Kerr modes with hopping on an infinite decorated chain of three sites per cell

The a are boson annihilation operators, with no limit on the numbers n = a†a. H is the sum of h over all shifts of the site numbers by multiples of 3. Enclose the ground-state energy per cell, e₀, for
  (a) h = −8a₁†a₁ + 2a₂†a₂ − 2a₃†a₃ + 3a₁†²a₁² + 3a₂†²a₂² + 2a₃†²a₃² − (a₂†a₁ + 6a₃†a₁ + a₄†a₁ + 2a₁² + a₃†a₂ + 2a₂² + 3a₅†a₃ + 2a₃² + h.c.)
  (b) h = a₁†²a₁² + 2a₂†²a₂² + 2a₃†²a₃² − (3a₂†a₁ + a₃†a₁ + 4a₄†a₁ + 3a₃†a₂ + a₅†a₃ + 4a₃² + h.c.)
  (c) h = 6a₁†a₁ − 4a₂†a₂ + 4a₃†a₃ + a₁†²a₁² + a₂†²a₂² + 3a₃†²a₃² − (3a₂†a₁ + 4a₃†a₁ + 6a₄†a₁ + 6a₁² + 6a₃†a₂ + 6a₅†a₃ + h.c.)
  (d) h = −2a₂†a₂ + 3a₁†²a₁² + 3a₂†²a₂² + 2a₃†²a₃² − (a₂†a₁ + 4a₃†a₁ + 4a₄†a₁ + 2a₃†a₂ + 4a₂² + a₅†a₃ + 4a₃² + h.c.)

Bounds are rounded outwards (lower ones down, upper ones up). Percentages come from the rounded numbers as printed.

(a) With |A|² = A†A, put each term that changes the n's into a square:
  (1/6)|2a₁ − 3a₂|² = (2/3)a₁†a₁ + (3/2)a₂†a₂ − (a₂†a₁ + h.c.)
  6|a₁ − a₃|² = 6a₁†a₁ + 6a₃†a₃ − (6a₃†a₁ + h.c.)
  |a₁ − a₄|² = a₁†a₁ + a₄†a₄ − (a₄†a₁ + h.c.)
  (1/6)|3a₂ − 2a₃|² = (3/2)a₂†a₂ + (2/3)a₃†a₃ − (a₃†a₂ + h.c.)
  (1/2)|2a₃ − 3a₅|² = 2a₃†a₃ + (9/2)a₅†a₅ − (3a₅†a₃ + h.c.)
  (2/3)|−3 + a₁²|² = 6 + (2/3)a₁†²a₁² − (2a₁² + h.c.)
  (1/3)|−3 + 2a₂²|² = 3 + (4/3)a₂†²a₂² − (2a₂² + h.c.)
  (2/3)|−3 + a₃²|² = 6 + (2/3)a₃†²a₃² − (2a₃² + h.c.)
Since a†²a² = n(n − 1), what is left, up to shifts, is −15 and a function of each whole number n:
  (7/3)n₁(n₁ − 1) − (50/3)n₁ ≥ −116/3, at n₁ = 4
  (5/3)n₂(n₂ − 1) − (11/2)n₂ ≥ −23/3, at n₂ = 2
  (4/3)n₃(n₃ − 1) − (32/3)n₃ ≥ −80/3, at n₃ = 4
The squares are nonnegative, so adding all this gives e₀ ≥ −88.

For an upper bound, take coherent states with α = (1.8, 1.2, 2) in every cell, which replace each a and a† by its α. Then ⟨h⟩ = −8·3.24 + 2·1.44 − 2·4 + 3·10.4976 + 3·2.0736 + 2·16 − 2·2.16 − 12·3.6 − 2·3.24 − 4·3.24 − 2·2.4 − 4·1.44 − 6·2.4 − 4·4 = −69.2464.

Hence −88 ≤ e₀ ≤ −69.2464, a gap of 27% of the trial energy's depth below the vacuum (at 0).

(b) Take
  (1/2)|2a₁ − 3a₂|² = 2a₁†a₁ + (9/2)a₂†a₂ − (3a₂†a₁ + h.c.)
  (1/12)|3a₁ − 4a₃|² = (3/4)a₁†a₁ + (4/3)a₃†a₃ − (a₃†a₁ + h.c.)
  4|a₁ − a₄|² = 4a₁†a₁ + 4a₄†a₄ − (4a₄†a₁ + h.c.)
  3|a₂ − a₃|² = 3a₂†a₂ + 3a₃†a₃ − (3a₃†a₂ + h.c.)
  |a₃ − a₅|² = a₃†a₃ + a₅†a₅ − (a₅†a₃ + h.c.)
  (2/7)|−7 + 2a₃²|² = 14 + (8/7)a₃†²a₃² − (4a₃² + h.c.)
What is left, up to shifts, is −14 and
  n₁(n₁ − 1) − (43/4)n₁ ≥ −69/2, at n₁ = 6
  2n₂(n₂ − 1) − (17/2)n₂ ≥ −27/2, at n₂ = 3
  (6/7)n₃(n₃ − 1) − (16/3)n₃ ≥ −232/21, at n₃ = 4
So e₀ ≥ −1534/21 ≥ −73.0477.

For an upper bound, take coherent states with α = (2.4, 1.6, 1.8) in every cell. Then ⟨h⟩ = 33.1776 + 2·6.5536 + 2·10.4976 − 6·3.84 − 2·4.32 − 8·5.76 − 6·2.88 − 2·2.88 − 8·3.24 = −59.44.

Hence −73.0477 ≤ e₀ ≤ −59.44, a gap of 23% of the trial energy's depth below the vacuum (at 0).

(c) Take
  (1/4)|3a₁ − 4a₂|² = (9/4)a₁†a₁ + 4a₂†a₂ − (3a₂†a₁ + h.c.)
  2|a₁ − 2a₃|² = 2a₁†a₁ + 8a₃†a₃ − (4a₃†a₁ + h.c.)
  6|a₁ − a₄|² = 6a₁†a₁ + 6a₄†a₄ − (6a₄†a₁ + h.c.)
  |2a₂ − 3a₃|² = 4a₂†a₂ + 9a₃†a₃ − (6a₃†a₂ + h.c.)
  |3a₃ − 2a₅|² = 9a₃†a₃ + 4a₅†a₅ − (6a₅†a₃ + h.c.)
  (6/11)|−11 + a₁²|² = 66 + (6/11)a₁†²a₁² − (6a₁² + h.c.)
What is left, up to shifts, is −66 and
  (5/11)n₁(n₁ − 1) − (41/4)n₁ ≥ −63, at n₁ = 12
  n₂(n₂ − 1) − 16n₂ ≥ −72, at n₂ = 8
  3n₃(n₃ − 1) − 22n₃ ≥ −52, at n₃ = 4
So e₀ ≥ −253.

For an upper bound, take coherent states with α = (3.5, 3, 2) in every cell. Then ⟨h⟩ = 6·12.25 − 4·9 + 4·4 + 150.0625 + 81 + 3·16 − 6·10.5 − 8·7 − 12·12.25 − 12·12.25 − 12·6 − 12·6 = −224.4375.

Hence −253 ≤ e₀ ≤ −224.4375, a gap of 13% of the trial energy's depth below the vacuum (at 0).

(d) Take
  |a₁ − a₂|² = a₁†a₁ + a₂†a₂ − (a₂†a₁ + h.c.)
  4|a₁ − a₃|² = 4a₁†a₁ + 4a₃†a₃ − (4a₃†a₁ + h.c.)
  4|a₁ − a₄|² = 4a₁†a₁ + 4a₄†a₄ − (4a₄†a₁ + h.c.)
  2|a₂ − a₃|² = 2a₂†a₂ + 2a₃†a₃ − (2a₃†a₂ + h.c.)
  (1/12)|3a₃ − 4a₅|² = (3/4)a₃†a₃ + (4/3)a₅†a₅ − (a₅†a₃ + h.c.)
  (2/5)|−5 + 2a₂²|² = 10 + (8/5)a₂†²a₂² − (4a₂² + h.c.)
  (2/7)|−7 + 2a₃²|² = 14 + (8/7)a₃†²a₃² − (4a₃² + h.c.)
What is left, up to shifts, is −24 and
  3n₁(n₁ − 1) − 13n₁ ≥ −21, at n₁ = 3
  (7/5)n₂(n₂ − 1) − (19/3)n₂ ≥ −53/5, at n₂ = 3
  (6/7)n₃(n₃ − 1) − (27/4)n₃ ≥ −117/7, at n₃ = 4
So e₀ ≥ −2531/35 ≥ −72.3143.

For an upper bound, take coherent states with α = (1.6, 1.6, 1.8) in every cell. Then ⟨h⟩ = −2·2.56 + 3·6.5536 + 3·6.5536 + 2·10.4976 − 2·2.56 − 8·2.88 − 8·2.56 − 4·2.88 − 8·2.56 − 2·2.88 − 8·3.24 = −57.1232.

Hence −72.3143 ≤ e₀ ≤ −57.1232, a gap of 27% of the trial energy's depth below the vacuum (at 0).